Order of two Bloch levels at Γ in a body-centred tetragonal lattice with space group I4/m

A particle in the infinite continuum has H = −∇² + V, with

V = −C₁ + 0.6 C₂
C₁ = cos x cos y
C₂ = cos(2x + y) cos z + cos(x − 2y) cos z

The coordinates are the phases bᵢ·r of the conventional cell's reciprocal basis, so ∇² = ∂x² + ∂y² + 0.25∂z², with energies in units of ħ²b₁²/2m. Reciprocal vectors G = (h, j, l) have integer entries with h + j + l even, and |G|² = h² + j² + 0.25l².

At Bloch vector k = (0, 0, 0), sector A is odd under (x, y, z) → (y, −x, z) and (x, y, −z). Sector B is even under (−x, −y, −z), and odd under (−y, x, −z). Bound their lowest levels, E_A and E_B, and Δ = E_B − E_A.

Bounds are rounded outwards (lower ones down, upper ones up), and each term in a sum's upper bound is rounded up. Percentages, and bounds on Δ for this V, come from the printed numbers.

Term by term, V ≥ v = −(1×1 + 0.6×2) = −2.2.

Sector A has symmetrized waves of kinetic energy 1.25, 3, 3.25, …, of which seven are needed.

function | kinetic energy t | mean square
f₁ = cos x sin z − cos y sin z | 1.25 | 1/2
f₂ = sin x sin y sin 2z | 3 | 1/8
f₃ = cos 2x sin 2z − cos 2y sin 2z | 5 | 1/2
f₄ = cos(2x + y) sin z − cos(x − 2y) sin z | 5.25 | 1/2
f₅ = cos(2x − y) sin z − cos(x + 2y) sin z | 5.25 | 1/2
f₆ = sin 2x sin 2y sin 2z | 9 | 1/8
f₇ = cos(3x + y) sin 2z − cos(x − 3y) sin 2z | 11 | 1/2

C₁f₁ = −(1/2) f₁ + (1/4) f₄ + (1/4) f₅
C₂f₁ = −(1/2) f₂ − (1/4) f₃ + (1/2) f₆ + (1/4) f₇
Vf₁ = 0.5 f₁ − 0.3 f₂ − 0.15 f₃ − 0.25 f₄ − 0.25 f₅ + 0.3 f₆ + 0.15 f₇

So f₁ has energy θ = 1.25 + 0.5 = 1.75, and squared couplings (after normalization) w₂ = 0.3²/4 = 0.0225, w₃ = 0.15² = 0.0225, w₄ = 0.25² = 0.0625, w₅ = 0.25² = 0.0625, w₆ = 0.3²/4 = 0.0225 and w₇ = 0.15² = 0.0225. W = V − v is nonnegative with mean 2.7 in f₁, so Cauchy–Schwarz gives W ≥ |Wf₁⟩⟨Wf₁|/⟨f₁, Wf₁⟩ (Aronszajn). This rank-one term lifts the lowest level of −∇² + v from −0.95 to at least E, for any E between that and the next level, 0.8, at which Σ w/(t + v − E) ≤ 2.7²/(E + 0.95) − 2.7. At E = 0.78 the left side is 0.0225/0.02 + 0.0225/2.02 + 0.125/2.27 + 0.0225/6.02 + 0.0225/8.02 ≤ 1.125 + 0.012 + 0.056 + 0.004 + 0.003 = 1.200 and the right is at least 1.513, so E_A ≥ 0.78. V averages 0 in f₄, so f₁ + u f₄ has energy (1.75 − 0.5 u + 5.25 u²)/(1 + u²), and u = 0.071 gives E_A ≤ 1.74.

Sector B starts at t = 1.25, 2, 3, …, of which eleven are needed.

function | t | mean square
g₁ = cos x cos z − cos y cos z | 1.25 | 1/2
g₂ = sin x sin y | 2 | 1/4
g₃ = sin x sin y cos 2z | 3 | 1/8
g₄ = cos 2x − cos 2y | 4 | 1
g₅ = cos 2x cos 2z − cos 2y cos 2z | 5 | 1/2
g₆ = cos(2x + y) cos z − cos(x − 2y) cos z | 5.25 | 1/2
g₇ = cos(2x − y) cos z − cos(x + 2y) cos z | 5.25 | 1/2
g₈ = sin 2x sin 2y | 8 | 1/4
g₉ = sin 2x sin 2y cos 2z | 9 | 1/8
g₁₀ = cos(3x + y) − cos(x − 3y) | 10 | 1
g₁₁ = cos(3x + y) cos 2z − cos(x − 3y) cos 2z | 11 | 1/2

C₁g₁ = −(1/2) g₁ + (1/4) g₆ + (1/4) g₇
C₂g₁ = −(1/2) g₂ − (1/2) g₃ − (1/4) g₄ − (1/4) g₅ + (1/2) g₈ + (1/2) g₉ + (1/4) g₁₀ + (1/4) g₁₁
Vg₁ = 0.5 g₁ − 0.3 g₂ − 0.3 g₃ − 0.15 g₄ − 0.15 g₅ − 0.25 g₆ − 0.25 g₇ + 0.3 g₈ + 0.3 g₉ + 0.15 g₁₀ + 0.15 g₁₁

Here θ = 1.25 + 0.5 = 1.75, and w₂ = 0.3²/2 = 0.045, w₃ = 0.3²/4 = 0.0225, w₄ = 0.15²×2 = 0.045, w₅ = 0.15² = 0.0225, w₆ = 0.25² = 0.0625, w₇ = 0.25² = 0.0625, w₈ = 0.3²/2 = 0.045, w₉ = 0.3²/4 = 0.0225, w₁₀ = 0.15²×2 = 0.045 and w₁₁ = 0.15² = 0.0225. Now W has mean 2.7, and E = −0.21 lies between −0.95 and −0.2. The sum is 0.045/0.01 + 0.0225/1.01 + 0.045/2.01 + 0.0225/3.01 + 0.125/3.26 + 0.045/6.01 + 0.0225/7.01 + 0.045/8.01 + 0.0225/9.01 ≤ 4.500 + 0.023 + 0.023 + 0.008 + 0.039 + 0.008 + 0.004 + 0.006 + 0.003 = 4.614, against 2.7²/0.74 − 2.7 ≥ 7.151, so E_B ≥ −0.21. V averages 0 in g₂, so g₁ + u g₂ has energy (1.75 − 0.3 u + u²)/(1 + 0.5 u²), and u = 0.81 gives E_B ≤ 1.63.

So far −1.95 ≤ Δ ≤ 0.85, which leaves the order open. Now let P project on a sector's n functions of least kinetic energy, listed above or not. Ritz's upper bound ignores the rest. Schur's lower bound keeps the couplings to them, but lowers V to −2.2 among them. Aronszajn's lowers W = V + 2.2 ≥ 0 to WP(PWP)⁻¹PW, and also bounds the second level, which Temple's inequality needs.

sector | n | Ritz (upper) | Schur | Aronszajn | Temple | (upper − best lower)/splitting | time
A | 1 | 1.75 | 0.77 | 0.78 | no bound | 681% | 4 ms
A | 3 | 1.74 | 1.61 | 1.61 | 1.55 | 91% | 4 ms
A | 7 | 1.6895 | 1.6834 | 1.6834 | 1.6598 | 4.3% | 4 ms
A | 16 | 1.68541 | 1.68512 | 1.68512 | 1.68318 | 0.20% | 4 ms
A | 36 | 1.685206 | 1.685173 | 1.685173 | 1.684801 | 0.023% | 6 ms
A | 80 | 1.68517737 | 1.68517717 | 1.68517717 | 1.68517305 | 0.00014% | 15 ms
B | 1 | 1.75 | −0.23 | −0.21 | no bound | 1377% | 3 ms
B | 3 | 1.62 | 1.03 | 1.04 | no bound | 407% | 3 ms
B | 8 | 1.553 | 1.539 | 1.539 | 1.389 | 9.8% | 4 ms
B | 18 | 1.5459 | 1.5420 | 1.5420 | 1.4843 | 2.7% | 5 ms
B | 41 | 1.542919 | 1.542830 | 1.542831 | 1.540376 | 0.062% | 9 ms
B | 91 | 1.54284297 | 1.54284248 | 1.54284248 | 1.54281613 | 0.00034% | 22 ms

Hence −0.14233489 ≤ Δ ≤ −0.14233420, and B is lower. Among all the levels at this k (uncertified), E_A is band 11 and E_B is band 10.

First-order perturbation theory gives Δ = 0, missing the splitting. Second order gives 1.75 − 0.0225/1.75 − 0.0225/3.75 − 0.125/4 − 0.0225/7.75 − 0.0225/9.75 ≈ 1.6947 for A, which is provably too high, by about 6.7% of |Δ|. For B it gives 1.75 − 0.045/0.75 − 0.0225/1.75 − 0.045/2.75 − 0.0225/3.75 − 0.125/4 − 0.045/6.75 − 0.0225/7.75 − 0.045/8.75 − 0.0225/9.75 ≈ 1.6065, which is provably too high, by about 45% of |Δ|.

With λV in place of V, the two unrounded second-order sums predict Δ ≈ −0.08817 λ².

λ | predicted | certified Δ
−1 | −0.0882 | [−0.0564, −0.0563]
0.25 | −0.00551 | [−0.00634, −0.00633]
0.5 | −0.0220 | [−0.0291, −0.0290]
1 | −0.0882 | [−0.143, −0.142]
2 | −0.353 | [−0.525, −0.524]
4 | −1.41 | [−1.04, −1.03]